Antiferromagnetic spin-1 bosons on the ABAB chain at filling 1/2

Each site of the infinite ABAB chain (sites of two types alternate) holds any number of spin-1 bosons, with Cartesian components a, b, c, total number n and total spin S. An A site (1/2 of all) has 2 neighbours, and a B site has 2 neighbours.
H = −Σ_⟨ij⟩ K_ij + Σ u_i, with K_ij = a_i†a_j + b_i†b_j + c_i†c_j + h.c. and u = (5/2)n(n − 1) + ½(S² − 2n), to which B sites add n.
Bound e, the lowest energy per site at mean density ⟨n⟩ = 1/2.

Bounds and percentage ranges are rounded outwards (lower ends down, upper ends up). Gaps and other percentages come from the printed numbers.

Anderson's bound writes H as a sum of overlapping cluster Hamiltonians h, each at least its lowest level. A chemical potential handles the density: replacing u by v = u + 0.3n shifts e by 0.15. Each h conserves N = Σ n, so small N can be diagonalized (levels at or near the minimum are rounded down, to certified floors). For the tail of large N, h is bounded by a sum of one-site floors, since ±K_ij ≤ n_i + n_j, and S² ≥ 0 gives u ≥ −(7/2)n + (5/2)n² before the shift on B.
A bond, from A to B, has h = −K₁₂ + ½v₁ + ½v₂. For N = 0…3 the lowest levels are 0, −0.6308, −0.614, 0.755. For whole n the floor is 1.25n² − 2.6n ≥ 2n − 4.2 on A and 1.25n² − 2.1n ≥ 2n − 3.2 on B, so h ≥ 2N − 7.4, which is at least 0.6 from N = 4 on. So e ≥ −0.15 − 0.6308 ≥ −0.781.

Trial states bound e from above. The best Gutzwiller product of one-site states that was found has probabilities P(0), P(1), … ≈ 0.440, 0.519, 0.041, <0.001, … with a condensate amplitude of 0.69 on A, and 0.624, 0.354, 0.022, <0.001, … with a condensate amplitude of 0.60 on B. From its unrounded amplitudes, on-site energy 0.3411 and hopping −0.8176 give e ≤ −0.476. Products of clusters of 2 sites, holding 1/2 of the bonds, give −0.507. Matrix-product states of bond dimension 2, 4 and 8 give −0.555, −0.567 and −0.575.

In the table, a cluster's bonds first have equal weights within a class, each with its share of its ends. Then each u, n and bond gets its own weight. The chemical potential is optimized for every entry. Sectors up to the listed N are certified one by one, on symmetric states, which hold the lowest level by Perron–Frobenius. A star is all the bonds at one site. Gaps from the reweighted bounds to −0.575 are relative to T = 0.851, the size of the hopping energy in the matrix-product state.
clusters | sites | N ≤ | states in the largest sector | e ≥ (equal) | e ≥ (reweighted) | gap | seconds
bonds | 2 | 11 | 4368 | −0.781 | −0.781 | 24% | 0.2
stars | 3, 3 | 7 | 3312 | −0.679 | −0.660 | 10% | 0.8
4 consecutive sites | 4 | 8 | 75582 | −0.665 | −0.657 | 9.6% | 11

Once averaged over the lattice's symmetries, a state has the same ⟨n⟩, ⟨u⟩ and ⟨K⟩ throughout each class, and reweighting exploits that. The optimum of the equally weighted 4 consecutive sites has these uncertified averages:
part | averages | its best share of the class's u or K
α: 1 B site of degree 1 | ⟨n⟩ = 0.36, ⟨u⟩ = 0.39 | 0.17
β: 1 A site of degree 2 | ⟨n⟩ = 0.61, ⟨u⟩ = 0.09 | 0.86
γ: 1 B site of degree 2 | ⟨n⟩ = 0.39, ⟨u⟩ = 0.45 | 0.83
δ: 1 A site of degree 1 | ⟨n⟩ = 0.64, ⟨u⟩ = 0.06 | 0.14
1 bond α–β | ⟨K⟩ = 0.92 | 0.24
1 bond β–γ | ⟨K⟩ = 0.88 | 0.50
1 bond γ–δ | ⟨K⟩ = 0.96 | 0.26
After reweighting, ⟨u⟩ = 0.44 on B sites, ⟨u⟩ = 0.10 on A sites and ⟨K⟩ = 0.92 on bonds. Leaving the weights of n, of u or of the bonds unoptimized gives −0.657, −0.660 or −0.662. With all weights free, also making equivalent sites agree on every P(n) up to n = 4 adds nothing visible. At the reweighted optimum (−0.657) the 4-site cluster has N = 2. Thus −0.657 ≤ e ≤ −0.575, and the Gutzwiller bound is too high by 11% to 22% of T.

With the hopping scaled by s, using reweighted stars:
s | e ≥ | Gutzwiller e ≤
1/4 | −0.062 | −0.001
1/2 | −0.224 | −0.109
3/4 | −0.433 | −0.280
5/4 | −0.896 | −0.686
3/2 | −1.136 | −0.906
2 | −1.624 | −1.361
As e is concave in s, the true hopping energy at s = 1 is at least (−1.624 + 0.575)/1 = −1.049 and at most (−0.575 + 0.224)/0.5 = −0.702.